Gap at charge neutrality of a Dirac cone in a hexagonal superlattice with plane group p31m

In the infinite plane, H = σ·p + U + mσz with p = −i∇ and

U = 0.1 C₂ − 0.05 C₃
m = 0.5 + 0.2 C₁
C₁ = cos x + cos y + cos(x − y)
C₂ = sin(2x − y) − sin(x − 2y) − sin(x + y)
C₃ = cos 2x + cos 2y + cos(2x − 2y)

The coordinates are the phases of the reciprocal basis vectors b₁ and b₂, the second anticlockwise of the first, and energies are in units of ħ|b₁| times the cone's velocity. Reciprocal vectors G = (h, j) have integer entries, and |G|² = h² + hj + j². Number the bands in order as …, −1, 1, …, continuing from the bare cones. Bound Δ = min E₁(k) − max E₋₁(k).

Bounds, including those on ‖W‖ and |k| below, are rounded outwards (lower ones down, upper ones up). Percentages and bounds on Δ come from the printed numbers.

Subdivision bounds the two entries of W = U + mσz: 0.06 ≤ 0.5 + 0.2 C₁ + 0.1 C₂ − 0.05 C₃ ≤ 0.99 and −1.26 ≤ −0.5 − 0.2 C₁ + 0.1 C₂ − 0.05 C₃ ≤ −0.12. So ‖W‖ ≤ 1.26.

H has no lowest level, so a truncated matrix A gives no bound by itself. In the window |E| < 0.75, and for |k| ≤ 0.578, an omitted wave keeps a margin d = |G| − 0.578 − 1.26 − 0.75. If every d is positive, the omitted block of H − E has an inverse between ±1/d, even while W is being switched on. So by the Schur complement, with N states kept, bands −1 and 1 lie between levels N/2 and N/2 + 1 of A − R and the same levels of A + R, where R = Σ W|p⟩⟨p|W/d over the omitted states. A bound counts only if it falls inside the window. Where a coarse search puts the edges:

states | least d | E₋₁ at Γ, in A | certified | E₁ at Γ, in A | certified
14 | (√3 − 0.578) − 2.01 ≈ −0.86 | −0.4502 | no bound | 0.4500 | no bound
38 | (√7 − 0.578) − 2.01 ≈ 0.06 | −0.4462 | [−0.454, −0.436] | 0.4464 | [0.430, 0.455]
86 | (√13 − 0.578) − 2.01 ≈ 1.02 | −0.44600 | [−0.44603, −0.44597] | 0.44620 | [0.44616, 0.44623]

In A, E₋₁ is too low with 14 or 38 states, and E₁ is too high with 14 or 38 states. The lattice's symmetries, with the spin turned to match and time reversed for each reflection, leave 1/6 of the zone, a quadrilateral with corners Γ = (0, 0), M = (1/2, 0), M′ = (0, 1/2) and K = (1/3, 1/3).

k | bare cones | E₋₁ | E₁
Γ | 0, 0 | [−0.447, −0.445] | [0.446, 0.447]
M | −0.50, 0.50 | [−0.598, −0.597] | [0.598, 0.599]
K | −0.58, 0.58 | [−0.645, −0.644] | [0.646, 0.647]

A is affine in k. On a triangle, the top Ritz value of A + R in the centre's states up to band −1 is convex, and so greatest at a corner. Six triangles give E₋₁ ≤ −0.417:

corners | top Ritz value there
Γ, (0, 1/4), (1/6, 1/6) | −0.417, −0.493, −0.505
Γ, (1/4, 0), (1/6, 1/6) | −0.417, −0.493, −0.505
(0, 1/4), M′, (1/6, 1/6) | −0.495, −0.584, −0.505
(1/6, 1/6), M′, K | −0.503, −0.578, −0.629
(1/6, 1/6), M, K | −0.503, −0.578, −0.629
(1/4, 0), M, (1/6, 1/6) | −0.495, −0.584, −0.505

For E₁, add to A − R a large multiple of the projector on the centre's states up to band −1. By its rank, the least eigenvalue is still at most the level that bounds E₁. That is concave, and so least at a corner. Six triangles give E₁ ≥ 0.417:

corners | least eigenvalue there
Γ, (0, 1/4), (1/6, 1/6) | 0.417, 0.493, 0.505
Γ, (1/4, 0), (1/6, 1/6) | 0.417, 0.493, 0.505
(0, 1/4), M′, (1/6, 1/6) | 0.495, 0.585, 0.505
(1/6, 1/6), M′, K | 0.503, 0.579, 0.632
(1/6, 1/6), M, K | 0.503, 0.579, 0.632
(1/4, 0), M, (1/6, 1/6) | 0.495, 0.585, 0.505

Conversely, E₋₁ ≥ −0.44603 at Γ and E₁ ≤ 0.44623 there too, so Δ ≤ 0.89226. The slack is the distance to that, as a share of its size. Now bisect the worst cell repeatedly, each half keeping its parent's bound if that is better.

triangles | max E₋₁ ≤ | min E₁ ≥ | Δ ≥ | slack | time
6 + 6 | −0.417 | 0.417 | 0.834 | 6.5% | 0.2 s
24 + 24 | −0.44590 | 0.44609 | 0.89199 | 0.030% | 0.8 s

So 0.89199 ≤ Δ ≤ 0.89226. Discarding the cells whose bounds rule them out puts the maximum within 0.019 of Γ and the minimum within 0.019 of Γ, up to symmetry.